A Landau-level droplet of eight bosons at L = 7 with Gaussian repulsion: bounds from pair numbers

Eight bosons in the plane are restricted to one Landau level, with orbitals of angular momentum 0, 1, 2, … and total angular momentum L = 7, which leaves 15 states. A pair of relative angular momentum m (even) has the energy V_m = (9/10)^m, as for a Gaussian potential in the lowest level. Bound the least interaction energy E.

After allowing for any numerical error, bounds are rounded outwards (lower ones down, upper ones up).

The energy is Σ V_m n_m, where n_m ≥ 0 is the mean number of pairs with that m, so conditions on the n_m bound it from below. The m of the 28 pairs sum to 8/2 times the part of L that isn't in the centre of mass, so Σ m n_m ≤ 8·7/2 = 28, a mean m ≤ 1. The optimum, on the convex hull of V_m, is n₀ = 14 and n₂ = 14, with V₀ = 1 and V₂ = 0.81, so E ≥ 14·1 + 14·0.81 → 25.340.

The guiding-centre structure factor at wave number √x is a mean square. Averaged over directions, that says S(x) = 4 exp(x/2) + Σ n_m L_m(x) ≥ 0, with Laguerre's L_m. That optimum satisfies this at all 19 points tried, so nothing is gained.

From above, the best single configuration, in the orbitals 0⁶ 2¹ 5¹ (exponents are occupations), has n₀, n₂, …, n₆ ≈ 18.70, 6.77, 2.11, 0.42 and, from all its unrounded n_m, E ≤ 25.792. Diagonalization gives 14.00, 14.00, 0, 0 and E ≤ 25.341. So the pair bound is already sharp, to within 10⁻⁶ before rounding.

For L = 4 to 9, the best of these methods, rerun at each L, put E in [26.480, 26.481], [26.100, 26.101], [25.720, 25.721], [25.340, 25.341], [24.960, 24.961], [24.580, 24.693]. So it falls strictly on reaching L = 5, 6, 7, 8 and 9, where the lowest state can't be a centre-of-mass excitation.